Bazley's matrices for the lowest S state of two particles of masses 3/2 and 1 around a charge 20

In the continuum, with a fixed nucleus, in units of 1/20 bohr and 400 hartree,
H = p₁²/3 + p₂²/2 − 1/r₁ − 1/r₂ + 1/(20r₁₂).
Bound E, the bottom of the spectrum with L = 0 and even parity.

Final and intermediate bounds are rounded outwards (lower ones down, upper ones up). Gaps come from the printed bounds.

1. No repulsion. The lowest S levels Eₖ are −5/4 (1s1s), −7/8 (1s2s), −29/36 (1s3s) and −25/32 (1s4s), with the continuum at −3/4, so E ≥ −1.25. The radial functions, before normalizing, are
1s of particle 1: e^(−3r/2); 1s of particle 2: e^(−r); 2s of particle 2: (2 − r)e^(−r/2); 3s of particle 2: (27 − 18r + 2r²)e^(−r/3).

2. The matrix B of r₁₂. With x < y the two radii, r₁₂'s Legendre series contains (x²/(3y) + y)P₀. Call the radial integrals Dₖ. For example, particle 1's 1s cloud, spherically averaged, lies at a mean distance r + 4/(9r) − (4/(9r) + 1/3)e^(−3r) from a point at radius r.
B₁₁ = D₀ = 1.852
B₁₂ = D₀ ≈ −0.496624
B₂₂ = D₀ ≈ 6.10059
B₁₃ = D₀ ≈ −0.212197
B₂₃ = D₀ ≈ −1.82474
B₃₃ = D₀ ≈ 13.5463

3. Projecting the repulsion. On any span of these states, 1/(20r₁₂) ≥ B⁻¹/20 by Cauchy–Schwarz, while states outside it keep at least the next bare level. With 1s1s alone, B₁₁ = 1.852 gives E ≥ min(−5/4 + 1/(20·1.852), −7/8) = −2265/1852 ≥ −1.22301.
For more states, let M = 20B + diag(1/(Eₖ − e)). By Sylvester's law of inertia, the projected operator has as many levels below e as there are Eₖ < e, less the number of M's negative pivots. Each M below comes from the rounded B, and its pivots have the same signs with the exact B.
With 1s2s added, at e = −1.22242, above one bare level, M ≈ [0.78184, −9.932480; −9.932480, 124.89016] has pivots 0.78, −1.29. So E ≥ −1.22242.
With 1s3s added, at e = −1.22227, above one bare level, M ≈ [0.97797, −9.932480, −4.243940; −9.932480, 124.89140, −36.49480; −4.243940, −36.49480, 273.3257] has pivots 0.98, 24.0, −8.91. So E ≥ −1.22227.
Likewise, at e = −0.86625, above two bare levels, M ≈ [34.43414, −9.932480, −4.243940; −9.932480, 7.72609, −36.49480; −4.243940, −36.49480, 287.4020] has pivots 34.4, 4.86, −5.80, so the second S level is at least −0.86625.

4. A trial state. Couple the orbitals e^(−3r) (s) and e^(−2r) (s), which have ⟨p²⟩ = 9 and 4, and ⟨1/r⟩ = 3 and 2.
The first has the potential 1/r − (1/r + 3)e^(−6r), which over the second's radial density 32r²e^(−4r) gives F⁰ = 2 − 0.32 − 0.192 = 1.488.
Multiplying the exponents by t gives ⟨H⟩ ≤ 5t² − 4.9256t, whose minimum at t ≈ 0.4926 proves E ≤ −1.21307.

Result: −1.22227 ≤ E ≤ −1.21307. Relative to the trial energy's rise above step 1, 0.03693, the gaps are 26.9% (one state), 25.3% (two states) and 24.9% (three states). A large basis gives −1.21330 (uncertified), 0.00897 above the lower bound and 0.00023 below the upper. Removing the outer particle within this sector takes between 185.2 and 189.0 hartrees.